Rydberg blockade on a triangulated polyhedron with 18 vertices, at detuning Δ = 2

Among 18 atoms, the blockaded pairs are the path 1–2–…–18, 1–3, 1–5, 1–6, 2–4, 2–6, 3–5, 4–6, 4–8, 4–9, 5–7, 5–9, 6–8, 7–9, 7–11, 7–12, 8–10, 8–12, 9–11, 10–12, 10–14, 10–17, 11–13, 11–14, 12–17, 13–15, 13–16, 13–17, 14–17, 14–18, 15–18, 16–18. No such pair may be doubly excited. In units of half the Rabi frequency, H = −Σ σˣᵢ − Δk on the allowed configurations, where k counts excited atoms and Δ = 2. Bound the lowest energy E₀.

Bounds, including those on Hψ/ψ, ⟨k⟩ and the cliques' levels, are rounded outwards (lower ones down, upper ones up). Widths come from the printed bounds.

Keeping the blockade only inside the cliques {1,3,5}, {2,4,6}, {7,9,11}, {8,10,12}, {13,14,17}, {15,16,18} enlarges the space, which can only lower the energy. Each clique is then a superatom whose drive grows as √size, with lowest level −(2 + √(4 + 4×3))/2 = −3, so E₀ ≥ −6×3 = −18.

Off-diagonal elements are ≤ 0, so E₀ ≥ min Hψ/ψ for any ψ > 0 (Barta). The N(k) configurations with k excitations leave at most F(k) atoms free to be excited. Take ψ = 1ᵏ. Then Hψ/ψ (last column) is lowest for an excited set that leaves the most free:
k | N | such a set | its free atoms | F | −k − 2k − F ≥
0 | 1 | {} | {1…18} | 18 | −18
1 | 18 | {1} | {4,7…18} | 13 | −16
2 | 105 | {1,4} | {7,10…18} | 10 | −16
3 | 228 | {1,4,7} | {10,13…18} | 7 | −16
4 | 171 | {1,4,7,10} | {13,15,16,18} | 4 | −16
5 | 42 | {1,4,7,10,13} | {18} | 1 | −16
6 | 3 | {1,4,7,10,13,18} | {} | 0 | −18
So this ψ gives E₀ ≥ −18.00. From above, ψ = 3.3ᵏ weights the rows by N×10.89ᵏ, mostly k = 3 (2.08%), k = 4 (17.00%), k = 5 (45.47%) and k = 6 (35.37%). The unrounded weights give ⟨k⟩ ≥ 5.139, so E₀ ≤ −(2 + 2/3.3)⟨k⟩ ≤ −13.39.

Now let ψ be any function of k. Barta gives E₀ ≥ −16.15 if every ratio r(k) = ψ(k+1)/ψ(k) has F(k)r(k) ≤ 16.15 − 2k − k/r(k−1). Rounding each down:
  r(0) = 16.15/18 → 0.897
  r(1) = (16.15 − 2 − 1/0.897)/13 → 1.002
  r(2) = (16.15 − 4 − 2/1.002)/10 → 1.015
  r(3) = (16.15 − 6 − 3/1.015)/7 → 1.027
  r(4) = (16.15 − 8 − 4/1.027)/4 → 1.063
  r(5) = (16.15 − 10 − 5/1.063)/1 → 1.446
and finally 16.15 − 12 − 6/1.446 ≈ 0.00062 ≥ 0. This is a tridiagonal eigenproblem with squared off-diagonals (k+1)F(k) = 18, 26, 30, 28, 20, 6. Rayleigh's upper bound replaces F(k) by its mean (k+1)N(k+1)/N(k), giving 18, 2²×105/18 ≈ 23.3, 3²×228/105 ≈ 19.5, 4²×171/228 ≈ 12.0, 5²×42/171 ≈ 6.14, 6²×3/42 ≈ 2.57.

Barta's and Rayleigh's bounds, each optimized separately, with parameters counted after symmetry and widths relative to the 2.5356 that driving provably gains below −12:
  ψ(k), from the two tridiagonal eigenvalues (6 parameters): [−16.1475, −13.5823], 101%
  a factor per excited atom (3 parameters): [−18.0000, −13.5983], 174%
  × a function of k (8 parameters): [−16.0622, −13.6822], 94%
  × a factor per free atom (11 parameters): [−14.8345, −14.2031], 25%
  × second-neighbour pair factors (17 parameters): [−14.6422, −14.4364], 8.1%
  eigenvector (all 568 configurations): [−14.5357, −14.5356]

Eigenvectors also give E₀ ≥ −13.3076 at Δ = 1.75 and −15.8128 at 2.25. By concavity in Δ, the ground state's ⟨k⟩ lies between 4(14.5356 − 13.3076) = 4.912 and 4(15.8128 − 14.5356) = 5.1088.